25 particles with the Riesz repulsion 1/r⁹ in a periodic 3D cell

25 identical classical particles lie in a periodic cell of volume 25, which is a cube. They and their images interact by v(r) = 1/r⁹. Enclose e₀, the least value of the energy per particle e.

Bounds are rounded outwards (lower ones down, upper ones up). Gaps come from the printed bounds.

The edges are 2.924, 2.924, 2.924, and the wave exp(2πik·x) with indices (n₁ n₂ n₃) has k² = q/8.55, where q = n₁² + n₂² + n₃². Take Ewald's split v = s + w with s = ∫ exp(−τr²) τ^(7/2) dτ/Γ(9/2) over τ > π, and let a hat denote the Fourier transform. Then e = b + ½ Σ s(r) + ½ Σ m ŵ(k). The first sum is over a particle's partners and images, averaged over particles, and the second over k ≠ 0, with m = |Σ exp(2πik·x)|²/625. The constant is b = [ŵ(0) − w(0)]/2 = 0.8246. Both sums are nonnegative, so e₀ ≥ 0.82.

A Bravais lattice fits if its reciprocal basis has integer indices with determinant ±25. The best found are:
basis | q | first three r (partners) | ½ Σ s | ½ Σ m ŵ | e, at most
(2 −1 −2) (1 0 3) (0 3 −1) | 9, 10, 10 | 1.006 (2), 1.103 (2), 1.116 (2) | 1.427 | 0.247 | 2.499
(2 2 1) (1 2 −2) (3 −1 −1) | 9, 9, 11 | 0.943 (2), 1.11 (4), 1.227 (2) | 1.929 | 0.267 | 3.021
(1 2 1) (3 −1 1) (2 −1 −3) | 6, 11, 14 | 0.921 (2), 1.013 (2), 1.026 (2) | 2.916 | 0.379 | 4.12
(2 −1 −1) (1 0 3) (1 3 −1) | 6, 10, 11 | 0.898 (2), 0.95 (2), 1.175 (2) | 3.606 | 0.399 | 4.83
The best of 304 numerical descents is lower by 0.069. A particle's nearest partners average 0.48 at 1.03, 10.8 at 1.06–1.17 and 0.24 at 1.23, and its verified energy gives e₀ ≤ 2.430.

Following Delsarte and Yudin, move a function g(x) = Σ g_k cos(2πk·x)/25 from the first sum to the second. Both stay nonnegative if g lies below s summed over images and g_k ≥ −ŵ(k), and the bound rises by [g₀ − g(0)]/2. Linear programs find g, and Taylor bounds on boxes prove the inequality. Gaps are relative to the 1.61 between b and the upper bound. Unused waves have g_k = 0, so their ½ Σ m ŵ is dropped, which is listed for the best trial on the same scale. The relaxed (dual) optimum can give an unused wave an impossible m ≤ −0.002, and the first with k² < 5.5 is named.
q up to | waves | lower bound | gap | dropped | violated | seconds
3 | 26 | 1.05 | 86% | 15% | m(2 0 0) = −0.69 | 0.2
6 | 80 | 1.822 | 38% | 14% | m(2 2 0) = −0.16 | 0.3
10 | 146 | 1.900 | 33% | 3.3% | m(3 2 2) = −0.094 | 0.3
20 | 388 | 2.135 | 18% | under 0.1% | m(3 3 2) = −0.097 | 0.5
30 | 738 | 2.170 | 16% | under 0.1% | m(5 2 2) = −0.043 | 1.2
41 | 1140 | 2.172 | 16% | under 0.1% | m(5 4 1) = −0.036 | 1.2
So 2.172 ≤ e₀ ≤ 2.430.

Some waves of the best certificate, with m averaged over those related by symmetry (uncertified; 0 means zero within the solvers' tolerance):
indices | number | q | k | ŵ | ŵ + g_k | m, relaxed | m, trial
(1 0 0) | 6 | 1 | 0.342 | 2.93 | 8.40 | 0 | 0.00080
(1 1 0) | 12 | 2 | 0.484 | 1.80 | 5.38 | 0 | 0.00074
(1 1 1) | 8 | 3 | 0.592 | 1.12 | 3.37 | 0 | 0.00075
(2 0 0) | 6 | 4 | 0.684 | 0.709 | 1.94 | 0 | 0.0023
(2 1 0) | 24 | 5 | 0.765 | 0.452 | 1.12 | 0 | 0.0019
(2 1 1) | 24 | 6 | 0.838 | 0.291 | 0.593 | 0 | 0.0022
(2 2 0) | 12 | 8 | 0.967 | 0.122 | 0.075 | 0 | 0.0045
(2 2 1) | 24 | 9 | 1.026 | 0.0797 | 0 | 0.037 | 0.0082
(3 0 0) | 6 | 9 | 1.026 | 0.0797 | 0 | 0.046 | 0.00091
(3 1 0) | 24 | 10 | 1.081 | 0.0522 | 0 | 0.065 | 0.25
(3 1 1) | 24 | 11 | 1.134 | 0.0343 | 0 | 0.20 | 0.0044
(2 2 2) | 8 | 12 | 1.185 | 0.0226 | 0 | 0.37 | 0.24
(3 2 0) | 24 | 13 | 1.233 | 0.0149 | 0 | 0.11 | 0.0020
(3 2 1) | 48 | 14 | 1.280 | 0.00989 | 0 | 0.0066 | 0.12
Over all waves, and from unrounded values, the trial's ½ Σ (ŵ + g_k) m is 46% of the gap, with 10% from (2 1 0), and its pairs' s − g is the rest.

The infinite fcc crystal has e = 2.208. That lies within the enclosure, so no frustration is proved.